CH⁶⁺ at a bond length of 1.5, 5dδ state: a lower bound for an excited state, by cutting at its nodes

An electron moves around two fixed nuclei on the z axis: A, of charge 6, at z = −0.75, and B, of charge 1, at z = 0.75. Its distances are a from A and b from B. In atomic units, without the constant Coulomb energy between A and B,
  H = −∇²/2 + V, with V = −6/a − 1/b.
Use the prolate spheroidal coordinates λ = 2(a + b)/3 and μ = 2(a − b)/3, and let p = λ² − μ², so that λ ≥ 1, −1 ≤ μ ≤ 1 and V = 20μ/(3p) − 28λ/(3p). The eigenfunctions with angular momentum 2 about the axis can be taken to be (x + iy)² times a function of λ times a function of μ. E is the energy of the one with two nodes in λ and no nodes in μ, named here by its united-atom limit. Numerically, E ≈ −0.930281 (computed). The task is to prove E ≥ −0.931 without a basis set.

With the factor (x + iy)² taken out, 1.125p(H + 0.931) acts as the sum of
  L = −(λ² − 1)∂²/∂λ² − 6λ∂/∂λ + 1.047375λ² − 10.5λ and
  M = −(1 − μ²)∂²/∂μ² + 6μ∂/∂μ + 7.5μ − 1.047375μ².
Let F be L's eigenvalue with two nodes, and G be M's with no nodes. If −0.931 is replaced by a higher energy, F + G falls, because p > 0, and it vanishes at E. So the claim is that F + G ≥ 0. Numerically F ≈ 1.4684 and G ≈ −1.4522, so the two lower bounds can afford to lose 0.0162 between them.

To bound an eigenvalue with n nodes, cut the range at any n points. Vanishing there is n conditions, so by the min–max principle the eigenvalue is at least the lowest of the pieces' own lowest eigenvalues, for functions that vanish at the cuts. Nothing is lost if the cuts are at the true nodes. By Barta's inequality, a piece's lowest eigenvalue is at least the infimum of w = Lφ/φ, or Mφ/φ, for any smooth φ that is positive inside it. Take φ to be exp(−S) times a factor that vanishes at the cuts, with separate coefficients in S on each piece. Each round works on one variable, and first tries moving its cuts, if any are free to move. If there are none, or that wins back too little of the loss, it adds a term instead. The terms to try are drawn at random from a short list, with some constants sized from the computed mean of λ on its outermost piece. They are judged by the total over the pieces, since moving the cuts can share out a gain. Optimized values are only computed. The losses come from the printed numbers, as does the final percentage, which is rounded up.

A hydrogen-like 5d orbital with this energy has its radial nodes at r ≈ 1.60 and 3.53. At that distance from the axis in the midplane, λ = √(1 + 16r²/9), so first cut at λ = 2.4 and 4.8. With only λ in S, some piece has no bound (computed), so include ln(λ) too.
On 1 ≤ λ ≤ 2.4, with φ = (2.4 − λ) exp(−αλ − β ln(λ)),
  w = −β(λ² − 1)/λ² + 6β + (6α − 10.5)λ + 1.047375λ² − 2β(λ² − 1)/(λ(2.4 − λ)) − 2α(λ² − 1)/(2.4 − λ) + 6λ/(2.4 − λ) − (β/λ + α)²(λ² − 1).
The best choice is α ≈ 1.485 and β ≈ −0.1473, for which inf w ≈ 2.9.
On 2.4 ≤ λ ≤ 4.8, with φ = (4.8 − λ)(λ − 2.4) exp(−αλ − β ln(λ)),
  w = −β(λ² − 1)/λ² + 6β + (6α − 10.5)λ + 1.047375λ² + 2β(7.2 − 2λ)(λ² − 1)/(λ(4.8 − λ)(λ − 2.4)) − (2 + 43.2λ − 14λ²)/((4.8 − λ)(λ − 2.4)) + 2α(7.2 − 2λ)(λ² − 1)/((4.8 − λ)(λ − 2.4)) − (β/λ + α)²(λ² − 1).
The best choice is α ≈ 1.004 and β ≈ 0.2207, for which inf w ≈ 1.6.
On λ ≥ 4.8, with φ = (λ − 4.8) exp(−αλ − β ln(λ)),
  w = −β(λ² − 1)/λ² + 6β + (6α − 10.5)λ + 1.047375λ² + 2β(λ² − 1)/(λ(λ − 4.8)) + 2α(λ² − 1)/(λ − 4.8) − 6λ/(λ − 4.8) − (β/λ + α)²(λ² − 1).
The best choice is α ≈ 1.023 and β ≈ −1.423, for which inf w ≈ −1.9.

μ needs no cut.
On −1 ≤ μ ≤ 1, with φ = exp(−αμ),
  w = −α²(1 − μ²) + (7.5 − 6α)μ − 1.047375μ².
The best choice is α ≈ 1.20, for which inf w ≈ −1.497.

Round 1. The bounds lose 3.4 on F and 0.045 on G, so work on F. The lowest piece is λ ≥ 4.8. A piece's level rises as it shrinks, so adjust the cuts numerically, towards equal bounds. Rounded, the new cuts are at λ = 2.594 and 5.186, and inf w on the pieces is 1.188, 1.187 and 1.187.

Round 2. The bounds lose 0.28 on F and 0.045 on G, so work on F. An attempt to move the cuts gains little. The piece whose bound is furthest below its own computed level is λ ≥ 5.186, where the best S is about 1.0234λ − 1.65 ln(λ), for which w is 21.70, 1.66, 2.03, 7.86 and 20.57 at λ = 5.4, 6.6, 9.1, 15.2 and 27.3. Try another term in S:
  term | inf w on each piece
  1/(10 + λ) | 1.285, 1.188, 1.950
  λ³ | 1.294, 1.189, 1.187
  1/(1 + λ) | 1.254, 1.189, 1.993
  1/λ | 1.274, 1.188, 2.013
  ln(1 + λ) | 1.279, 1.188, 2.005
On the unbounded piece, λ² or λ³ would send w to −∞, so neither is ever used there, and the last entry in such a row is just the old bound.
Keep 1/λ, which has the highest total, so that S = αλ + β ln(λ) + γ/λ.

Round 3. The bounds lose 0.28 on F and 0.045 on G, so work on F. The lowest piece is 2.594 ≤ λ ≤ 5.186. A piece's level rises as it shrinks, so adjust the cuts numerically, towards equal bounds. Rounded, the new cuts are at λ = 2.5721 and 5.1256, and inf w on the pieces is 1.4469, 1.4465 and 1.4462.

Round 4. The bounds lose 0.022 on F and 0.045 on G, so work on G. The best S is about 1.203μ, for which w is −1.377, −1.488, −1.447, −1.270 and −0.966 at μ = −0.9, −0.5, 0, 0.4 and 0.8. Try another term in S:
  term | inf w
  μ³ | −1.4807
  μ⁴ | −1.4890
  ln(2 + μ) | −1.4756
  ln(2 − μ) | −1.4664
Keep ln(2 − μ), so that S = αμ + β ln(2 − μ).

Round 5. The bounds lose 0.022 on F and 0.014 on G, so work on F. An attempt to move the cuts gains little. The piece whose bound is furthest below its own computed level is λ ≥ 5.1256, where the best S is about 0.96795λ − 0.04 ln(λ) + 8.9/λ, for which w is 3.887, 1.450, 1.446, 3.794 and 29.524 at λ = 5.3, 6.6, 9, 15.2 and 27.3. Try another term in S:
  term | inf w on each piece
  1/(10 + λ) | 1.4637, 1.4469, 1.4812
  λ³ | 1.4674, 1.4469, 1.4462
  ln(10 + λ) | 1.4643, 1.4469, 1.4568
  ln(1 + λ) | 1.4608, 1.4469, 1.4678
  1/(1 + λ) | 1.4647, 1.4469, 1.4662
Keep 1/(10 + λ), which has the highest total, so that S = αλ + β ln(λ) + γ/λ + δ/(10 + λ).

Round 6. The bounds lose 0.022 on F and 0.014 on G, so work on F. The lowest piece is 2.5721 ≤ λ ≤ 5.1256. A piece's level rises as it shrinks, so adjust the cuts numerically, towards equal bounds. Rounded, the new cuts are at λ = 2.572 and 5.1238, and inf w on the pieces is 1.4645, 1.4656 and 1.4643.

Round 7. The bounds lose 0.0041 on F and 0.014 on G, so work on G. The best S is about 1.1258μ − 0.194 ln(2 − μ), for which w is −1.424, −1.464, −1.447, −1.403 and −1.398 at μ = −0.9, −0.5, 0, 0.4 and 0.8. Try another term in S:
  term | inf w
  ln(1 + μ²) | −1.4581
  μ² | −1.4547
  ln(2 + μ) | −1.4595
  1/(2 − μ) | −1.4526
Keep 1/(2 − μ), so that S = αμ + β ln(2 − μ) + γ/(2 − μ).

The bounds are now about 1.4643 and −1.4526, whose sum is safely positive. So it is enough to prove F ≥ 1.46 and G ≥ −1.46. On each piece, try subsets of the terms, and keep the fewest that leave room for rounding. Round their coefficients one at a time, optimizing the rest again. With these rounded coefficients, each piece's inequality is one for a polynomial on an interval, and is proved by Bernstein subdivision:
  1 ≤ λ ≤ 2.572: φ = (2.572 − λ) exp(−S) with S = 2.374λ + 0.762 ln(λ) + 0.3/λ + 200/(10 + λ) gives w ≥ 1.46
  2.572 ≤ λ ≤ 5.1238: φ = (5.1238 − λ)(λ − 2.572) exp(−S) with S = 1.0226λ − 0.123 ln(λ) − 0.05/λ gives w ≥ 1.46
  λ ≥ 5.1238: φ = (λ − 5.1238) exp(−S) with S = 0.75434λ + 14.371 ln(λ) + 31.5/λ + 400/(10 + λ) gives w ≥ 1.46
  −1 ≤ μ ≤ 1: φ = exp(−S) with S = 1.055μ − 0.45 ln(2 − μ) − 0.2/(2 − μ) gives w ≥ −1.46
Hence F + G ≥ 0, and E ≥ −0.931, which is within 0.078% of the computed E.